Temple's bound with a proved gap for a 15-site piece of the square lattice in the Hubbard model

The sites, with one orbital each, lie on a square grid:

 1   2   3
 4   5   6   7   8
     9  10  11  12
        13  14  15

The 21 nearest-neighbour bonds are 1–2–3, 4–5–6–7–8, 9–10–11–12, 13–14–15, 1–4, 2–5, 3–6, 5–9, 6–10, 7–11, 8–12, 10–13, 11–14 and 12–15. The Hamiltonian is H = −t Σ hᵢⱼ + U Σ nᵢ↑nᵢ↓, where hᵢⱼ = Σσ (c†ᵢσ cⱼσ + h.c.) hops along a bond. Here t = 1 and U = 2, so energies are in units of t.

With five electrons and total spin 1/2, this finite lattice model has 27,300 multiplets, with energies E₀ ≤ E₁ ≤ …. We bound E₀ from both sides, using only products of the Hamiltonian with vectors.

Bounds are rounded outwards: lower ones (including Temple's ρ) down, and upper ones (the mean energies) up. Differences and percentages come from the printed numbers.

Temple's inequality says that a state with mean energy m and variance σ² gives E₀ ≥ m − σ²/(ρ − m), provided that m < ρ ≤ E₁. It follows from ⟨(H − E₀)(H − ρ)⟩ ≥ 0. A Ritz value for E₁ is an upper bound, so it can't serve as ρ. But the repulsion is positive, so no level Eⱼ falls as U grows, and at U = 0 all are known. The one-electron levels are ±3.0752, ±2.4281, ±1.5514, ±1.4369, ±0.8925, ±0.5824, ±0.2002 and 0. Listing their occupations from the lowest up, the free doublets begin:

level | occupations | energy
E₀ | 221 | −12.5580
E₁ | 2201 | −12.4435
E₂ | 22001 | −11.8991
E₃ | 212 | −11.6813
E₄ | 220001 | −11.5890
E₅–E₆ | 2111 | −11.5668

The free E₁ gives ρ = −12.444, but at U = 2 the best trial state has m = −11.888552, which is above it. So start from E₃ ≥ −11.682 and raise U in steps, with the start and the steps planned from the numerical low spectrum up to the final U. Eⱼ ≥ x means that at most j levels lie below x, so finding i of them in a window under x leaves at most j − i below the window, there and at all larger U. Residuals verify each value to 10⁻⁴ (0.1 s in all, without the planning).

U | known | eigenvalues found below that | conclusion
0.5 | E₃ ≥ −11.682 | −11.6937 | E₂ ≥ −11.694
2 | E₂ ≥ −11.694 | −11.7660 | E₁ ≥ −11.767

So ρ = −11.767 is valid at U = 2, whereas such a chain from E₂ is estimated to end near −11.90. The trial states are Lanczos vectors grown from the free ground doublet, which has Σ⟨nᵢ↑nᵢ↓⟩ = 0.014 + 0.044 + 0.009 + 2×0.013 + 0.070 + 0.038 + 0.016 + 0.012 + 0.058 + 0.062 + 0.046 + 2×0.011 + 0.021 = 0.438, and so m ≈ −12.5580 + 2×0.438. The tridiagonal matrix begins with −11.68, −4.09, −3.27, 0.90, 0.21 on its diagonal and 1.15, 2.87, 4.51, 6.09 beside it. Lehmann's bound is Temple's for the vector of the same Krylov space that makes it highest. Widths are shares of the 0.208 that m gains in all.

Lanczos steps | m ≥ E₀ | σ² | ρ − m | Temple | width | Lehmann | width
0 | −11.681 | 1.33 | −0.086 | no bound | – | no bound | –
1 | −11.85262 | 0.177 | 0.08562 | −13.92 | 994% | −13.73 | 903%
2 | −11.8759 | 0.0622 | 0.1089 | −12.45 | 276% | −12.30 | 204%
3 | −11.8820 | 0.0225 | 0.1150 | −12.08 | 95% | −12.02 | 66%
4 | −11.8847 | 0.00840 | 0.1177 | −11.957 | 35% | −11.931 | 22%
6 | −11.8860 | 0.00181 | 0.1190 | −11.902 | 7.7% | −11.8943 | 4.0%
8 | −11.88657 | 0.00118 | 0.11957 | −11.8965 | 4.8% | −11.8897 | 1.5%
10 | −11.8870 | 0.00177 | 0.1200 | −11.902 | 7.2% | −11.8889 | 0.91%
12 | −11.8876 | 0.00198 | 0.1206 | −11.905 | 8.4% | −11.8887 | 0.53%
15 | −11.88828 | 0.000828 | 0.12128 | −11.8952 | 3.3% | −11.88858 | 0.14%
20 | −11.888544 | 0.000039 | 0.121544 | −11.88887 | 0.16% | −11.888562 | 0.0087%
25 | −11.888552 | 0.0000014 | 0.121552 | −11.888564 | 0.0058% | −11.888556 | 0.0019%

Taking E₀ ≈ −11.888552, after three steps the upper bound is off by 0.0066 and Temple's by 0.19. The inequality allows the admixed states to sit at ρ, 0.122 above E₀, while their typical excitation energy σ²/(m − E₀) is 0.0225/0.0066 ≈ 3.4. Temple's last bound is −11.888564, and Lehmann's best gives −11.888556 ≤ E₀ ≤ −11.888552. This doublet is nondegenerate, with the next at least 0.121552 higher.